CH⁶⁺ at a bond length of 0.5, 5gδ state: a lower bound for an excited state, by cutting at its nodes

An electron moves around two fixed nuclei on the z axis: A, of charge 6, at z = −0.25, and B, of charge 1, at z = 0.25. Its distances are a from A and b from B. In atomic units, without the constant Coulomb energy between A and B,
  H = −∇²/2 + V, with V = −6/a − 1/b.
Use the prolate spheroidal coordinates λ = 2(a + b) and μ = 2(a − b), and let p = λ² − μ², so that λ ≥ 1, −1 ≤ μ ≤ 1 and V = 20μ/p − 28λ/p. The eigenfunctions with angular momentum 2 about the axis can be taken to be (x + iy)² times a function of λ times a function of μ. E is the energy of the one with no nodes in λ and two nodes in μ, named here by its united-atom limit. Numerically, E ≈ −0.980665 (computed). The task is to prove E ≥ −0.982 without a basis set.

With the factor (x + iy)² taken out, 0.125p(H + 0.982) acts as the sum of
  L = −(λ² − 1)∂²/∂λ² − 6λ∂/∂λ + 0.12275λ² − 3.5λ and
  M = −(1 − μ²)∂²/∂μ² + 6μ∂/∂μ + 2.5μ − 0.12275μ².
Let F be L's eigenvalue with no nodes, and G be M's with two nodes. If −0.982 is replaced by a higher energy, F + G falls, because p > 0, and it vanishes at E. So the claim is that F + G ≥ 0. Numerically F ≈ −13.9362 and G ≈ 13.9668, so the two lower bounds can afford to lose 0.0306 between them.

To bound an eigenvalue with n nodes, cut the range at any n points. Vanishing there is n conditions, so by the min–max principle the eigenvalue is at least the lowest of the pieces' own lowest eigenvalues, for functions that vanish at the cuts. Nothing is lost if the cuts are at the true nodes. By Barta's inequality, a piece's lowest eigenvalue is at least the infimum of w = Lφ/φ, or Mφ/φ, for any smooth φ that is positive inside it. Take φ to be exp(−S) times a factor that vanishes at the cuts, with separate coefficients in S on each piece. Each round works on one variable, and first tries moving its cuts, if any are free to move. If there are none, or that wins back too little of the loss, it adds a term instead. The terms to try are drawn at random from a short list. They are judged by the total over the pieces, since moving the cuts can share out a gain. Optimized values are only computed. The losses come from the printed numbers, as does the final percentage, which is rounded up.

λ needs no cut.
On λ ≥ 1, with φ = exp(−αλ),
  w = −α²(λ² − 1) + (6α − 3.5)λ + 0.12275λ².
The best choice is α ≈ 0.211, for which inf w ≈ −15.90.

First cut μ at the nodes of the united atom's spherical harmonic, μ = −0.38 and 0.38. With only μ in S, some piece has no bound (computed), so include μ² too.
On −1 ≤ μ ≤ −0.38, with φ = (−0.38 − μ) exp(−αμ − βμ²),
  w = 2β(1 − μ²) + (2.5 − 6α)μ − (12β + 0.12275)μ² − 2α(1 − μ²)/(−0.38 − μ) − 6μ/(−0.38 − μ) − 4βμ(1 − μ²)/(−0.38 − μ) − (1 − μ²)(α + 2βμ)².
The best choice is α ≈ 1.39 and β ≈ 0.276, for which inf w ≈ 12.08.
On −0.38 ≤ μ ≤ 0.38, with φ = (0.38 + μ)(0.38 − μ) exp(−αμ − βμ²),
  w = 2β(1 − μ²) + (2.5 − 6α)μ − (12β + 0.12275)μ² − (14μ² − 2)/((0.38 + μ)(0.38 − μ)) − 4αμ(1 − μ²)/((0.38 + μ)(0.38 − μ)) − 8βμ²(1 − μ²)/((0.38 + μ)(0.38 − μ)) − (1 − μ²)(α + 2βμ)².
The best choice is α ≈ 0.050 and β ≈ −0.088, for which inf w ≈ 13.64.
On 0.38 ≤ μ ≤ 1, with φ = (μ − 0.38) exp(−αμ − βμ²),
  w = 2β(1 − μ²) + (2.5 − 6α)μ − (12β + 0.12275)μ² + 2α(1 − μ²)/(μ − 0.38) + 6μ/(μ − 0.38) + 4βμ(1 − μ²)/(μ − 0.38) − (1 − μ²)(α + 2βμ)².
The best choice is α ≈ −1.415 and β ≈ 0.4042, for which inf w ≈ 15.69.

Round 1. The bounds lose 2.0 on F and 1.9 on G, so work on F. The best S is about 0.21λ, for which w is −4.1, −9.2, −15.5, 3.6 and 194.8 at λ = 2, 5, 12, 30 and 66. Try another term in S:
  term | inf w
  ln(1 + λ) | −14.0697
  ln(λ) | −13.9432
  λ² | not tried, as it would send w to −∞ for large λ
Keep ln(λ), so that S = αλ + β ln(λ).

Round 2. The bounds lose 0.0070 on F and 1.9 on G, so work on G. The lowest piece is −1 ≤ μ ≤ −0.38. A piece's level rises as it shrinks, so adjust the cuts numerically, towards equal bounds. Rounded, the new cuts are at μ = −0.43 and 0.324, and inf w on the pieces is 13.873, 13.895 and 13.879.

Round 3. The bounds lose 0.0070 on F and 0.094 on G, so work on G. An attempt to move the cuts gains little. The piece whose bound is furthest below its own computed level is 0.324 ≤ μ ≤ 1, where the best S is about −1.0838μ + 0.323μ², for which w is 21.492, 14.058, 13.898, 13.990 and 13.944 at μ = 0.36, 0.51, 0.66, 0.81 and 0.95. Try another term in S:
  term | inf w on each piece
  ln(1 + μ²) | 13.973, 13.897, 13.999
  μ⁶ | 13.954, 13.897, 13.973
  1/(2 − μ) | 13.972, 13.896, 13.978
  ln(2 + μ) | 13.960, 13.895, 13.997
Keep ln(1 + μ²), which has the highest total, so that S = αμ + βμ² + γ ln(1 + μ²).

Round 4. The bounds lose 0.0070 on F and 0.070 on G, so work on G. The lowest piece is −0.43 ≤ μ ≤ 0.324. A piece's level rises as it shrinks, so adjust the cuts numerically, towards equal bounds. Rounded, the new cuts are at μ = −0.42975 and 0.32279, and inf w on the pieces is 13.9634, 13.9636 and 13.9633.

The bounds are now about −13.9432 and 13.9633, whose sum is safely positive. So it is enough to prove F ≥ −13.95 and G ≥ 13.95. On each piece, try subsets of the terms, and keep the fewest that leave room for rounding. Round their coefficients one at a time, optimizing the rest again. With these rounded coefficients, each piece's inequality is one for a polynomial on an interval, and is proved by Bernstein subdivision:
  λ ≥ 1: φ = exp(−S) with S = 0.349λ − 1.97 ln(λ) gives w ≥ −13.95
  −1 ≤ μ ≤ −0.42975: φ = (−0.42975 − μ) exp(−S) with S = 2.454μ + 0.27μ² + 0.9 ln(1 + μ²) gives w ≥ 13.95
  −0.42975 ≤ μ ≤ 0.32279: φ = (0.42975 + μ)(0.32279 − μ) exp(−S) with S = 0.25μ − 0.004μ² gives w ≥ 13.95
  0.32279 ≤ μ ≤ 1: φ = (μ − 0.32279) exp(−S) with S = −1.617μ + 0.23μ² + 0.7 ln(1 + μ²) gives w ≥ 13.95
Hence F + G ≥ 0, and E ≥ −0.982, which is within 0.14% of the computed E.